From DQ towards DQG, one inequality at a time: the cyanate ion (NCO⁻) with C–N at 1.4 Å, (8e, 8o)

The model geometry is linear, with these bond lengths in Å: C–O 1.22; C–N 1.19. From there C–N is set to 1.4 Å, the pieces moving rigidly. H is the Coulomb Hamiltonian of 8 electrons in the 8 natural orbitals of a ¹A₁ CASSCF/cc-pVDZ solution, with 7 inner orbitals (5 a₁, 1 b₁, 1 b₂) kept full. This finite model is defined by its integrals in double precision, and its lower bounds say nothing about the continuum.

Orbitals (C2v labels; main atomic weights):
1 (a₁): σ(C–O); O 2p 60%, C 2s 23%
2 (a₁): σ(C–N); N 2p 53%, C 2p 23%
3 (b₁), 4 (b₂): π(C–N); N 2p 68%, C 2p 27%
5 (b₁), 6 (b₂): π*(C–O, C–N); C 2p 53%, N 2p 32%
7 (a₁): σ*(C–N); C 2s 42%, N 2p 37%
8 (a₁): σ*(C–O); C 2p 41%, O 2p 21%, O 2s 13%, non-valence 11%

The determinant Φ with occupations |22220000⟩ lies at −167.1286 hartree. E is H's lowest singlet eigenvalue, in millihartree (mEh) from there, and −E will be called the correlation energy. Starting from the DQ lower bound, how much does each short violated inequality of type G buy?

Energy bounds are rounded outwards (lower ones down, upper ones up). The gaps and percentages that follow come from the printed numbers.

⟨H⟩ is linear in the one- and two-electron density matrices (the moments), so its minimum under conditions that every state obeys is a lower bound, here certified in interval arithmetic. The minimizing moments are called the optimum. With annihilators a, occupations n = a†a and their total N, ⟨B†B⟩ ≥ 0 for any linear combination B of monomials aa (D), a†a† (Q) or a†a (G). The moments are spin-invariant, and obey the sum rules ⟨X(N − 8)⟩ = ⟨XS_z⟩ = 0 for X = 1 or a†a.

Full CI (492 ¹A₁ functions) gives a state Ψ with the leading weights |22220000⟩ 0.909, |22111100⟩ 0.019, |22022000⟩ 0.015, |22200200⟩ 0.015, |21121010⟩ 0.011, |21210110⟩ 0.011 and occupations 1.988, 1.961, 1.930, 1.930, 0.070, 0.070, 0.041, 0.010. Ψ proves E ≤ −154.80 and is numerically exact, so a lower bound's gap to that is its own slack. DQ gives E ≥ −950.7, a gap of 514% of the correlation energy, and DQG gives E ≥ −167.79 (8.4%, in 0.2 s). Each step below finds a few monomials that expose a violation in the last optimum, imposes the condition on all their combinations (a small block of its matrix), and minimizes again. Progress is given as a share of the way from DQ to DQG. Moments are uncertified, and those of the DQ optimum include the occupations 1.917, 1.628, 1.620, 1.620, 0.379, 0.379, 0.387, 0.071.

Step 1. The optimum violates G on orbitals 3, 4 [π(C–N)] and 5, 6 [π*(C–O, C–N)]. Take B₁ = a†₆↑a₄↑, B₂ = a†₆↓a₄↓ and B₃ = a†₃↑a₅↑.
rounded mean of | Ψ | DQ
B₁†B₁ = n₄↑(1−n₆↑) = n₄↑ − n₄↑n₆↑ | 0.962 | 0.810
B₂†B₂ = n₄↓(1−n₆↓) = n₄↓ − n₄↓n₆↓ | 0.962 | 0.810
B₃†B₃ = (1−n₃↑)n₅↑ = n₅↑ − n₃↑n₅↑ | 0.033 | 0.189
B₁†B₂ = a†₄↑a₆↑a†₆↓a₄↓ = −a†₄↑a†₆↓a₆↑a₄↓ | 0.013 | 0.009
B₁†B₃ = a†₄↑a₆↑a†₃↑a₅↑ = a†₃↑a†₄↑a₆↑a₅↑ | −0.053 | −0.461
B₂†B₃ = a†₄↓a₆↓a†₃↑a₅↑ = a†₃↑a†₄↓a₆↓a₅↑ | −0.083 | −0.424
For B = B₁ + B₂ + 2B₃, the last column gives ⟨B†B⟩ = 0.810 + 0.810 + 4×0.189 + 2×0.009 − 4×0.461 − 4×0.424 = −1.146, against 1.538 in Ψ. Then E ≥ −924.0, up by 26.7, and 3.4% of the way.

Step 2. The optimum violates G on orbitals 3, 4 [π(C–N)] and 5, 6 [π*(C–O, C–N)]. Take B₁ = a†₆↓a₄↓, B₂ = a†₃↑a₅↑ and B₃ = a†₄↑a₆↑.
rounded mean of | Ψ | after step 1
B₁†B₁ = n₄↓(1−n₆↓) = n₄↓ − n₄↓n₆↓ | 0.962 | 0.799
B₂†B₂ = (1−n₃↑)n₅↑ = n₅↑ − n₃↑n₅↑ | 0.033 | 0.203
B₃†B₃ = (1−n₄↑)n₆↑ = n₆↑ − n₄↑n₆↑ | 0.033 | 0.199
B₁†B₂ = a†₄↓a₆↓a†₃↑a₅↑ = a†₃↑a†₄↓a₆↓a₅↑ | −0.083 | −0.278
B₁†B₃ = a†₄↓a₆↓a†₄↑a₆↑ = a†₄↑a†₄↓a₆↓a₆↑ | −0.127 | −0.447
B₂†B₃ = a†₅↑a₃↑a†₄↑a₆↑ = −a†₄↑a†₅↑a₆↑a₃↑ | 0.026 | −0.115
For B = B₁ + B₂ + B₃, the last column gives ⟨B†B⟩ = 0.799 + 0.203 + 0.199 − 2×0.278 − 2×0.447 − 2×0.115 = −0.479, against 0.660 in Ψ. Then E ≥ −911.6, up by 12.4, and 5.0% of the way.

Step 3. The optimum violates G on orbitals 2 [σ(C–N)], 3, 4 [π(C–N)], 5, 6 [π*(C–O, C–N)] and 7 [σ*(C–N)]. Take B₁ = a†₇↑a₂↑, B₂ = a†₃↑a₅↑ and B₃ = a†₄↓a₆↓.
rounded mean of | Ψ | after step 2
B₁†B₁ = n₂↑(1−n₇↑) = n₂↑ − n₂↑n₇↑ | 0.976 | 0.791
B₂†B₂ = (1−n₃↑)n₅↑ = n₅↑ − n₃↑n₅↑ | 0.033 | 0.216
B₃†B₃ = (1−n₄↓)n₆↓ = n₆↓ − n₄↓n₆↓ | 0.033 | 0.197
B₁†B₂ = a†₂↑a₇↑a†₃↑a₅↑ = −a†₂↑a†₃↑a₇↑a₅↑ | 0.038 | 0.378
B₁†B₃ = a†₂↑a₇↑a†₄↓a₆↓ = −a†₂↑a†₄↓a₇↑a₆↓ | 0.064 | 0.371
B₂†B₃ = a†₅↑a₃↑a†₄↓a₆↓ = −a†₄↓a†₅↑a₆↓a₃↑ | 0.017 | −0.083
For B = B₁ − B₂ − B₃, the last column gives ⟨B†B⟩ = 0.791 + 0.216 + 0.197 − 2×0.378 − 2×0.371 − 2×0.083 = −0.460, against 0.872 in Ψ. Then E ≥ −896.1, up by 15.5, and 7.0% of the way.

Step 4. The optimum violates G on orbital 5 [π*(C–O, C–N)]. For B = a†₅↑a₅↓, B†B = (1−n₅↑)n₅↓ = n₅↓ − n₅↑n₅↓ has the mean 0.016 in Ψ, but −0.081 in that optimum. Then E ≥ −893.0, up by 3.1, and 7.4% of the way.

Step 5. The optimum violates G on orbitals 2 [σ(C–N)], 3 [π(C–N)], 5 [π*(C–O, C–N)] and 7 [σ*(C–N)]. Take B₁ = a†₅↑a₃↑, B₂ = a†₃↓a₅↓ and B₃ = a†₂↑a₇↑.
rounded mean of | Ψ | after step 4
B₁†B₁ = n₃↑(1−n₅↑) = n₃↑ − n₃↑n₅↑ | 0.962 | 0.773
B₂†B₂ = (1−n₃↓)n₅↓ = n₅↓ − n₃↓n₅↓ | 0.033 | 0.227
B₃†B₃ = (1−n₂↑)n₇↑ = n₇↑ − n₂↑n₇↑ | 0.016 | 0.177
B₁†B₂ = a†₃↑a₅↑a†₃↓a₅↓ = a†₃↑a†₃↓a₅↓a₅↑ | −0.127 | −0.395
B₁†B₃ = a†₃↑a₅↑a†₂↑a₇↑ = −a†₂↑a†₃↑a₇↑a₅↑ | 0.038 | 0.316
B₂†B₃ = a†₅↓a₃↓a†₂↑a₇↑ = −a†₂↑a†₅↓a₇↑a₃↓ | −0.013 | 0.084
For B = B₁ + B₂ − B₃, the last column gives ⟨B†B⟩ = 0.773 + 0.227 + 0.177 − 2×0.395 − 2×0.316 − 2×0.084 = −0.413, against 0.707 in Ψ. Then E ≥ −881.5, up by 11.5, and 8.8% of the way.

Step 6. The optimum violates G on orbitals 2 [σ(C–N)], 4 [π(C–N)], 6 [π*(C–O, C–N)] and 7 [σ*(C–N)]. Take B₁ = a†₆↑a₄↑, B₂ = a†₄↓a₆↓ and B₃ = a†₂↑a₇↑.
rounded mean of | Ψ | after step 5
B₁†B₁ = n₄↑(1−n₆↑) = n₄↑ − n₄↑n₆↑ | 0.962 | 0.787
B₂†B₂ = (1−n₄↓)n₆↓ = n₆↓ − n₄↓n₆↓ | 0.033 | 0.209
B₃†B₃ = (1−n₂↑)n₇↑ = n₇↑ − n₂↑n₇↑ | 0.016 | 0.181
B₁†B₂ = a†₄↑a₆↑a†₄↓a₆↓ = a†₄↑a†₄↓a₆↓a₆↑ | −0.127 | −0.310
B₁†B₃ = a†₄↑a₆↑a†₂↑a₇↑ = −a†₂↑a†₄↑a₇↑a₆↑ | 0.038 | 0.386
B₂†B₃ = a†₆↓a₄↓a†₂↑a₇↑ = −a†₂↑a†₆↓a₇↑a₄↓ | −0.013 | 0.075
For B = B₁ + B₂ − B₃, the last column gives ⟨B†B⟩ = 0.787 + 0.209 + 0.181 − 2×0.310 − 2×0.386 − 2×0.075 = −0.365, against 0.707 in Ψ. Then E ≥ −873.1, up by 8.4, and 9.9% of the way.

Step 7. The optimum violates G on orbitals 4 [π(C–N)], 6 [π*(C–O, C–N)] and 8 [σ*(C–O)]. Take B₁ = a†₆↑a₈↓ and B₂ = a†₄↑a₈↓.
rounded mean of | Ψ | after step 6
B₁†B₁ = (1−n₆↑)n₈↓ = n₈↓ − n₆↑n₈↓ | 0.005 | 0.037
B₂†B₂ = (1−n₄↑)n₈↓ = n₈↓ − n₄↑n₈↓ | 0.000 | −0.013
B₁†B₂ = −n₈↓a†₄↑a₆↑ | 0.000 | 0.081
The last column's −0.013 for B₂ is already impossible, and the cross term makes it worse. For B = B₁ − B₂, ⟨B†B⟩ = 0.037 − 0.013 − 2×0.081 = −0.138, against 0.005 in Ψ. Then E ≥ −872.9, up by 0.2, and 9.9% of the way.

Step 8. The optimum violates G on orbitals 5, 6 [π*(C–O, C–N)]. Take B₁ = a†₆↓a₅↓ and B₂ = a†₅↑a₆↑.
rounded mean of | Ψ | after step 7
B₁†B₁ = n₅↓(1−n₆↓) = n₅↓ − n₅↓n₆↓ | 0.030 | 0.026
B₂†B₂ = (1−n₅↑)n₆↑ = n₆↑ − n₅↑n₆↑ | 0.030 | −0.001
B₁†B₂ = a†₅↓a₆↓a†₅↑a₆↑ = a†₅↑a†₅↓a₆↓a₆↑ | 0.004 | 0.076
The last column's −0.001 for B₂ is already impossible, and the cross term makes it worse. For B = B₁ − B₂, ⟨B†B⟩ = 0.026 − 0.001 − 2×0.076 = −0.127, against 0.052 in Ψ. Then E ≥ −871.3, up by 1.6, and 10% of the way.

Step 9. The optimum violates G on orbitals 1 [σ(C–O)], 2 [σ(C–N)] and 7 [σ*(C–N)]. Take B₁ = a†₁↑a₇↓ and B₂ = a†₁↑a₂↓.
rounded mean of | Ψ | after step 8
B₁†B₁ = (1−n₁↑)n₇↓ = n₇↓ − n₁↑n₇↓ | 0.002 | 0.017
B₂†B₂ = (1−n₁↑)n₂↓ = n₂↓ − n₁↑n₂↓ | 0.005 | 0.002
B₁†B₂ = (1 − n₁↑)a†₇↓a₂↓ | 0.000 | −0.071
In the last column the cross term's size exceeds the Cauchy–Schwarz limit √(0.017×0.002) = 0.006. For B = B₁ + B₂, ⟨B†B⟩ = 0.017 + 0.002 − 2×0.071 = −0.123, against 0.007 in Ψ. Then E ≥ −869.5, up by 1.8, and 10% of the way.

Step 10. The optimum violates G on orbitals 1 [σ(C–O)], 4 [π(C–N)] and 6 [π*(C–O, C–N)]. Take B₁ = a†₁↑a₆↓ and B₂ = a†₁↑a₄↓.
rounded mean of | Ψ | after step 9
B₁†B₁ = (1−n₁↑)n₆↓ = n₆↓ − n₁↑n₆↓ | 0.000 | 0.048
B₂†B₂ = (1−n₁↑)n₄↓ = n₄↓ − n₁↑n₄↓ | 0.006 | −0.003
B₁†B₂ = (1 − n₁↑)a†₆↓a₄↓ | 0.000 | 0.082
The last column's −0.003 for B₂ is already impossible, and the cross term makes it worse. For B = B₁ − B₂, ⟨B†B⟩ = 0.048 − 0.003 − 2×0.082 = −0.119, against 0.006 in Ψ. Then E ≥ −868.0, up by 1.5, and 11% of the way.

Some later steps, taken in the same way:
step | type | the block's lowest eigenvalue | E ≥ | of the way | gap over −E
15 | G | −0.041 | −857.6 | 12% | 454%
20 | G | −0.034 | −851.6 | 13% | 450%
30 | G | −0.036 | −838.4 | 14% | 442%
40 | G | −0.016 | −833.8 | 15% | 439%

At step 10, withdrawing the block of step 1, 2, 3, 4, 5, 6, 7, 8, 9 or 10 would cost 16.4, 5.1, 26.3, under 0.1, 8.8, 12.6, 1.6, 1.6, 2.5 or 1.5 mEh. After step 40, the whole matrix still has an eigenvalue of −1.2 in G.